A polyomino of 13 squares in the magnetic field B = 1.2

· · ■ · ·
· · ■ ■ ·
■ ■ ■ ■ ■
■ ■ ■ ■ ·
· ■ · · ·

These unit squares have the origin at the picture's lower left corner. Bound the lowest eigenvalue λ₁ of the continuum (−i∇ − A)², with curl A = B and hard walls.

Bounds, including that on |A|, are rounded outwards (lower ones down, upper ones up). Percentages come from the printed bounds.

The flux is 1.2×13/2π = 2.48 quanta. Take A = B(−0.5y + 1.2, 0.5x − 1.2).

hull corner | A/B | squared
(0, 3) | (−0.3, −1.2) | 1.53
(0, 1) | (0.7, −1.2) | 1.93
(1, 0) | (1.2, −0.7) | 1.93
(2, 0) | (1.2, −0.2) | 1.48
(4, 1) | (0.7, 0.8) | 1.13
(5, 2) | (0.2, 1.3) | 1.73
(5, 3) | (−0.3, 1.3) | 1.78
(3, 5) | (−1.3, 0.3) | 1.78
(2, 5) | (−1.3, −0.2) | 1.73

So |A| ≤ 1.39B, and by the triangle inequality no √λₙ moves faster than 1.39 per unit of B. If the bound so carried for level n exceeds Ritz value n − 1, Lehmann–Goerisch restores tight lower bounds below n. Each step thus spends at least one level. At B = 0, where Lehmann–Goerisch starts the chain from Liu's bound on a higher level, 2.3444 ≤ λ₁ ≤ 2.3448. Each row carries one bound to the next field, checks it against the Ritz value below it, and encloses λ₁ there.

at the old B | new B | carried bound | Ritz | λ₁
λ₁₈ ≥ 23.96 | 0.08 | (√23.96 − 0.1112)² ≥ 22.88 | λ₁₇ ≤ 22.64 | 2.345 to 2.346
λ₁₇ ≥ 22.52 | 0.12 | (√22.52 − 0.0556)² ≥ 21.99 | λ₁₆ ≤ 21.83 | 2.346 to 2.347
λ₁₆ ≥ 21.63 | 0.25 | (√21.63 − 0.1807)² ≥ 19.98 | λ₁₅ ≤ 19.88 | 2.352 to 2.354
λ₁₅ ≥ 19.83 | 0.28 | (√19.83 − 0.0417)² ≥ 19.46 | λ₁₄ ≤ 19.35 | 2.354 to 2.356
λ₁₄ ≥ 19.20 | 0.38 | (√19.20 − 0.139)² ≥ 18.00 | λ₁₃ ≤ 17.87 | 2.363 to 2.365
λ₁₃ ≥ 17.79 | 0.49 | (√17.79 − 0.1529)² ≥ 16.52 | λ₁₂ ≤ 16.37 | 2.376 to 2.378
λ₁₂ ≥ 16.32 | 0.56 | (√16.32 − 0.0973)² ≥ 15.54 | λ₁₁ ≤ 15.39 | 2.386 to 2.387
λ₁₁ ≥ 15.29 | 0.61 | (√15.29 − 0.0695)² ≥ 14.75 | λ₁₀ ≤ 14.70 | 2.394 to 2.395
λ₁₀ ≥ 14.55 | 0.72 | (√14.55 − 0.1529)² ≥ 13.40 | λ₉ ≤ 13.33 | 2.413 to 2.415
λ₉ ≥ 13.19 | 0.77 | (√13.19 − 0.0695)² ≥ 12.69 | λ₈ ≤ 12.62 | 2.423 to 2.425
λ₈ ≥ 12.51 | 0.87 | (√12.51 − 0.139)² ≥ 11.54 | λ₇ ≤ 11.40 | 2.445 to 2.446
λ₇ ≥ 11.31 | 1.04 | (√11.31 − 0.2363)² ≥ 9.776 | λ₆ ≤ 9.574 | 2.488 to 2.489
λ₆ ≥ 9.516 | 1.06 | (√9.516 − 0.0278)² ≥ 9.345 | λ₅ ≤ 9.192 | 2.494 to 2.495
λ₅ ≥ 9.122 | 1.2 | (√9.122 − 0.1946)² ≥ 7.984 | λ₄ ≤ 7.481 | 2.53562 to 2.53609

After 14 steps with 2341 quintic functions (5.1 s), 2.53562 ≤ λ₁ ≤ 2.53609, a width of 0.25% of the magnetic shift, which is about 2.53609 − 2.3444 = 0.19169. Also 3.872 ≤ λ₂ ≤ 3.874 and 5.840 ≤ λ₃ ≤ 5.843. The Landau bound λ₁ ≥ B reaches 47% of λ₁, and the diamagnetic bound, which is the field-free 2.3444, reaches 92%. Uncertified, the field-free state has the position covariance C ≈ [0.525, 0.133; 0.133, 0.277], so its shift B² det C/tr C ≈ 0.229 in the best linear gauge is 1.19 times the true one.